The saturation field of the spin-(½, 3/2, ½) Heisenberg isosceles triangular tube

Each cell n ∈ ℤ has spins aₙ, bₙ and cₙ of lengths ½, 3/2 and ½ (ħ = 1), and

H = H₀ − h Sᶻ_total, with H₀ = Σₙ [aₙ·aₙ₊₁ + bₙ·bₙ₊₁ + cₙ·cₙ₊₁ − aₙ·bₙ − bₙ·cₙ + 0.5 aₙ·cₙ].

Bracket h_sat, the least h at which the polarized state is a ground state.

Bounds are rounded outwards (lower ones down, upper ones up), but values after ≈ are rounded to the nearest.

The polarized state has ⟨H₀⟩ = 2 × 1/4 + 9/4 − 2 × 3/4 + 0.5 × 1/4 = 1.375 per cell. A magnon (one spin lowered by a step) of momentum k costs an eigenvalue of h + T, where the Hermitian matrix T has

T_aa = 0.25 + cos k, T_bb = −2 + 3 cos k, T_cc = 0.25 + cos k, T_ab = −0.5√3, T_ac = 0.25, T_bc = −0.5√3.

With u = cos k, det(h + T) = (h + u)(h² + 4uh − 1.5h + 3u² − 0.5u − 2.5). This is h(h + 1)(h + 2.5) at k = 0 and (h − 1)(h² − 5.5h + 1) at k = π. Over all k, the largest root in h occurs at k = π. Below it a magnon lowers the energy, so h_sat ≥ h₁ = (11 + √105)/4 ≈ 5.311738.

For each spin let ν = s − Sᶻ and β = S⁺/√(2s). Then, summing the quadratic form over sites, H = const + β†(h + T)β + V, with

V = Σₙ [ν(aₙ)ν(aₙ₊₁) + ν(bₙ)ν(bₙ₊₁) + ν(cₙ)ν(cₙ₊₁) − ν(aₙ)ν(bₙ) − ν(bₙ)ν(cₙ) + 0.5 ν(aₙ)ν(cₙ) + (h − 2) ν(bₙ)(ν(bₙ) − 1)/3].

Magnons attract through ν(aₙ)ν(bₙ) and ν(bₙ)ν(cₙ), so h₁ might not suffice.

From above, H is the sum of the translates of

K = a₁·a₂ + b₁·b₂ + c₁·c₂ − (1/2) (a₁·b₁ + a₂·b₂ + b₁·c₁ + b₂·c₂) + (1/4) (a₁·c₁ + a₂·c₂) − h[(1/2) (aᶻ₁ + aᶻ₂ + bᶻ₁ + bᶻ₂ + cᶻ₁ + cᶻ₂)],

whose polarized state lies below all its states with 1, 2, 3 and 4 magnons beyond h ≈ 5.31174, 4.456, 3.792 and 3.312 respectively (no larger number needs more than the highest of these), so h_sat ≤ 5.31174.

So 5.31173 ≤ h_sat ≤ 5.31174, which is within 0.00001 of h₁.

With coupling g on aₙ·cₙ, the cluster c₁…a₄ confirms each h₁ as h_sat to 0.00001:

g | h₁ | reached at
each of 0.25, 0.75, 1, 1.5 and 2 | (11 + √105)/4 ≈ 5.3117 | k = π